Two-electron density-matrix bounds for H₂NBHBHNH₂, (8e, 8o)

The model geometry is C2, with these bond lengths in Å: B1–N1, B2–N2 1.39; B1–B2 1.67; N1–H1, N2–H5 1.01; N1–H2, N2–H6 1.01; B1–H3, B2–H4 1.18. Angles: B2–B1–N1 123°, H3–B1–N1 114°, H1–N1–B1 124°, H2–N1–B1 124°. Dihedrals: N2–B2–B1–N1 91°, B2–B1–N1–H1 178°, H2–N1–B1–B2 0°, H4–B2–B1–N1 −90°, H3–B1–N1–H1 about −1°. H is the Coulomb Hamiltonian of 8 electrons in the 8 natural orbitals of a ¹A CASSCF/cc-pVDZ solution, with 11 inner orbitals (6 a, 5 b) kept full. This finite model is defined by its integrals in double precision, and its lower bounds say nothing about the continuum.

Orbitals (C2 labels; main atomic weights):
1 (b): σ(N1–H1, N2–H5); N 2p 49%, H1/H5 1s 37%
2 (a): σ(N1–H1, N2–H5); N 2p 50%, H1/H5 1s 37%
3 (a): π(B–N); N 2p 80%, B 2p 16%
4 (b): π(B–N); N 2p 81%, B 2p 17%
5 (a): π*(B–N); B 2p 47%, N 2p 14%, non-valence 35%
6 (b): π*(B–N); B 2p 47%, N 2p 15%, non-valence 35%
7 (a): σ*(N1–H1, N2–H5); H1/H5 1s 55%, N 2p 26%
8 (b): σ*(N1–H1, N2–H5); H1/H5 1s 56%, N 2p 24%

The determinant Φ with occupations |22220000⟩ lies at −161.8361 hartree. E is H's lowest singlet eigenvalue, in millihartree (mEh) from there, and −E will be called the correlation energy. How closely does each positivity condition bound E, and what does it forbid?

Energy bounds are rounded outwards (lower ones down, upper ones up). The gaps and percentages that follow come from the printed numbers, and are rounded down where marked ≥.

⟨H⟩ is linear in the one- and two-electron density matrices (the moments), so its minimum under conditions that every state obeys is a lower bound, here certified in interval arithmetic. The minimizing moments are called the optimum. With annihilators a, occupations n = a†a and their total N, ⟨B†B⟩ ≥ 0 for any linear combination B of monomials aa (D), a†a† (Q) or a†a (G). For aaa (T1) or a†aa (T2), the three-electron terms cancel in ⟨B†B + BB†⟩ ≥ 0. The moments are spin-invariant, and obey the sum rules ⟨X(N − 8)⟩ = ⟨XS_z⟩ = 0 for X = 1 or a†a. So the 8 electrons form 10 singlet and 18 triplet pairs, as do the 8 holes. The 580 distinct moments fill blocks of these sizes.
operators | A | B
D, Q, spin 0 | 20 | 16
D, Q, spin 1 | 12 | 16
G, spin 0 | 32 | 32
G, spin 1 | 32 | 32
T1, spin 1/2 | 84 | 84
T1, spin 3/2 | 28 | 28
T2, spin 1/2 | 256 | 256
T2, spin 3/2 | 112 | 112

H couples Φ by V = 140 mEh to a function with occupations |22111100⟩ that lies Δ = 1929 above it, so those two alone reach about Δ/2 − √(V² + Δ²/4) = −10. Full CI (900 ¹A functions) gives a state Ψ with the leading weights |22220000⟩ 0.956, |22111100⟩ 0.0086, |11220011⟩ 0.0068, |22202000⟩ 0.0023, |22022000⟩ 0.0022, |22200200⟩ 0.0021 and occupations 1.980, 1.980, 1.976, 1.976, 0.024, 0.023, 0.021, 0.020. Ψ proves E ≤ −84.5963 and is numerically exact, so a lower bound's gap to that is its own slack. Among cheaper upper bounds, CISD (81 functions) gives −81.8, CISDT (289 functions) gives −81.8 and CISDTQ (611 functions) gives −84.560.

In the ladder, Pauli caps each spin orbital at one electron. An eigenvalue is the least value of a condition's mean square over B with coefficients of norm 1, and the last column has those below −10⁻⁵ of the next two conditions, at each optimum.
conditions | E ≥ | gap | gap over −E | seconds | eigenvalues
D | −7862 | 7777.4037 | 9194% | 0.2 | Q −3.0, G −12
D+Pauli | −6136 | 6051.4037 | 7153% | 0.2 | Q −1.0, G −6.0
DQ | −1487 | 1402.4037 | 1658% | 0.2 | G −3.0, T1 −0.50
DG | −89.24 | 4.6437 | 5.5% | 0.4 | Q −0.017, T1 −0.018
DQG | −87.05 | 2.4537 | 2.9% | 0.4 | T1 −0.0059, T2 −0.014
DQG+T1 | −85.228 | 0.6317 | 0.75% | 0.9 | T2 −0.0060
DQG+T2 | −84.7460 | 0.1497 | 0.18% | 6.0 | –
DQG+T1+T2 | −84.7460 | 0.1497 | 0.18% | 8.2 | –

D alone lets orbital 1 [σ(N1–H1, N2–H5)] hold 3.72 electrons, and Pauli closes 22% of the D gap.

The D+Pauli optimum violates Q, for example on orbitals 1, 2 [σ(N1–H1, N2–H5)]. For B = a†₁↑a†₂↓, B†B = (1−n₁↑)(1−n₂↓) = 1 − n₁↑ − n₂↓ + n₁↑n₂↓ has the mean 0.004 in Ψ, but −0.865 in that optimum. In all, Q closes 77% of the D+Pauli gap. Imposing this inequality alone gives E ≥ −6125, or 0.2% of the gain from Q. All of Q on these 2 orbitals gives E ≥ −5212, or 20% of that gain.

The DQ optimum violates G, for example on orbitals 2 [σ(N1–H1, N2–H5)] and 4 [π(B–N)]. For B = a†₂↑a₄↑, B†B = (1−n₂↑)n₄↑ = n₄↑ − n₂↑n₄↑ has the mean 0.010 in Ψ, but −0.705 in that optimum. In all, G closes 99.8% of the DQ gap. Imposing this inequality alone gains next to nothing. All of G on these 2 orbitals gains next to nothing.

The DG optimum violates Q, for example on orbitals 3, 4 [π(B–N)] and 5 [π*(B–N)]. Take B₁ = a†₅↑a†₅↓, B₂ = a†₄↑a†₄↓ and B₃ = a†₃↑a†₃↓.
rounded mean of | Ψ | DG
B₁†B₁ = (1−n₅↑)(1−n₅↓) = 1 − n₅↑ − n₅↓ + n₅↑n₅↓ | 0.9805 | 0.9823
B₂†B₂ = (1−n₄↑)(1−n₄↓) = 1 − n₄↑ − n₄↓ + n₄↑n₄↓ | 0.0048 | 0.0052
B₃†B₃ = (1−n₃↑)(1−n₃↓) = 1 − n₃↑ − n₃↓ + n₃↑n₃↓ | 0.0045 | 0.0050
B₁†B₂ = a₅↓a₅↑a†₄↑a†₄↓ = a†₄↑a†₄↓a₅↓a₅↑ | −0.0487 | −0.0558
B₁†B₃ = a₅↓a₅↑a†₃↑a†₃↓ = a†₃↑a†₃↓a₅↓a₅↑ | −0.0474 | −0.0524
B₂†B₃ = a₄↓a₄↑a†₃↑a†₃↓ = a†₃↑a†₃↓a₄↓a₄↑ | 0.0045 | −0.0020
For B = B₁ + 7B₂ + 7B₃, the last column gives ⟨B†B⟩ = 0.9823 + 49×0.0052 + 49×0.0050 − 14×0.0558 − 14×0.0524 − 98×0.0020 = −0.2287, against 0.5318 in Ψ. In all, Q closes 47% of the DG gap. Imposing this 3×3 block alone gains next to nothing. All of Q on these 3 orbitals gains next to nothing.

The DQG optimum violates T1, for example on orbitals 4 [π(B–N)], 5, 6 [π*(B–N)] and 8 [σ*(N1–H1, N2–H5)]. Take B₁ = a₈↑a₆↓a₆↑, B₂ = a₈↑a₅↓a₅↑ and B₃ = a₈↑a₄↓a₄↑ (braces are anticommutators).
rounded mean of | Ψ | DQG
{B₁†, B₁} = n₆↑n₆↓n₈↑ + (1−n₆↑)(1−n₆↓)(1−n₈↑) = 1 − n₆↑ − n₆↓ − n₈↑ + n₆↑n₆↓ + n₆↑n₈↑ + n₆↓n₈↑ | 0.9725 | 0.9814
{B₂†, B₂} = n₅↑n₅↓n₈↑ + (1−n₅↑)(1−n₅↓)(1−n₈↑) | 0.9720 | 0.9793
{B₃†, B₃} = n₄↑n₄↓n₈↑ + (1−n₄↑)(1−n₄↓)(1−n₈↑) | 0.0131 | 0.0030
{B₁†, B₂} = [n₈↑ + (1−n₈↑)]a†₆↑a†₆↓a₅↓a₅↑ = a†₆↑a†₆↓a₅↓a₅↑ | 0.0045 | 0.0046
{B₁†, B₃} = [n₈↑ + (1−n₈↑)]a†₆↑a†₆↓a₄↓a₄↑ = a†₆↑a†₆↓a₄↓a₄↑ | −0.0459 | −0.0489
{B₂†, B₃} = [n₈↑ + (1−n₈↑)]a†₅↑a†₅↓a₄↓a₄↑ = a†₅↑a†₅↓a₄↓a₄↑ | −0.0487 | −0.0526
For B = B₁ + B₂ + 14B₃, the last column gives ⟨B†B + BB†⟩ = 0.9814 + 0.9793 + 196×0.0030 + 2×0.0046 − 28×0.0489 − 28×0.0526 = −0.2841, against 1.8723 in Ψ. In all, T1 closes 74% of the DQG gap. Imposing this 3×3 block alone gains next to nothing. All of T1 on these 4 orbitals gains next to nothing.

The DQG optimum violates T2, for example on orbitals 2 [σ(N1–H1, N2–H5)], 3 [π(B–N)], 5, 6 [π*(B–N)] and 8 [σ*(N1–H1, N2–H5)]. Take B₁ = a†₂↑a₅↑a₃↑ and B₂ = a†₈↑a₆↑a₅↑.
rounded mean of | Ψ | DQG
{B₁†, B₁} = (1−n₂↑)n₃↑n₅↑ + n₂↑(1−n₃↑)(1−n₅↑) = n₂↑ − n₂↑n₃↑ − n₂↑n₅↑ + n₃↑n₅↑ | 0.0062 | 0.0047
{B₂†, B₂} = n₅↑n₆↑(1−n₈↑) + (1−n₅↑)(1−n₆↑)n₈↑ | 0.0094 | 0.0011
{B₁†, B₂} = −[n₅↑ + (1−n₅↑)]a†₃↑a†₈↑a₆↑a₂↑ = −a†₃↑a†₈↑a₆↑a₂↑ | 0.0038 | 0.0036
In the last column the cross term's size exceeds the Cauchy–Schwarz limit √(0.0047×0.0011) = 0.0023. For B = B₁ − B₂, ⟨B†B + BB†⟩ = 0.0047 + 0.0011 − 2×0.0036 = −0.0014, against 0.0080 in Ψ. In all, T2 closes 94% of the DQG gap. Imposing this 2×2 block alone gains next to nothing. All of T2 on these 5 orbitals gains next to nothing.

T2 closes 76% of the DQG+T1 gap. Its eigenvalue −0.0060 at that optimum belongs to B = 0.30 a†₆↑a₅↑a₄↑ + 0.29 a†₅↑a₆↑a₄↑ + 0.27 n₅↑a₃↑ + 0.26 n₆↑a₃↑ + 0.24 a†₅↓a₆↓a₄↑ + …

The optima's moments, here and above, are uncertified. In this selection, n with no arrow counts both spins, and S is an orbital's spin.
rounded mean of | Ψ | DQG+T1+T2 | DQG+T1 | DQG | DQ
n₁, n₂ | 1.980 | 1.979 | 1.979 | 1.979 | 1.000
n₃ | 1.976 | 1.976 | 1.976 | 1.975 | 1.000
n₄ | 1.976 | 1.976 | 1.975 | 1.974 | 1.000
n₅ | 0.024 | 0.024 | 0.025 | 0.026 | 1.000
n₆ | 0.023 | 0.023 | 0.024 | 0.025 | 1.000
n₇ | 0.021 | 0.021 | 0.021 | 0.021 | 1.000
n₈ | 0.020 | 0.021 | 0.021 | 0.021 | 1.000
a†₅↑a†₅↓a₄↓a₄↑ | −0.049 | −0.049 | −0.048 | −0.053 | 0.010
a†₅↑a†₅↓a₃↓a₃↑ | −0.047 | −0.047 | −0.048 | −0.048 | 0.012
a†₆↑a†₆↓a₄↓a₄↑ | −0.046 | −0.046 | −0.047 | −0.049 | −0.017
S₅·S₆ | −0.007 | −0.007 | −0.006 | −0.007 | 0.039
S₃·S₄ | −0.007 | −0.007 | −0.006 | −0.007 | 0.002

So −84.7460 ≤ E ≤ −84.5963. CISD provably holds at least 81.8/87.05 ≥ 93.9% of the correlation energy by DQG, and 81.8/84.7460 ≥ 96.5% by DQG+T1+T2.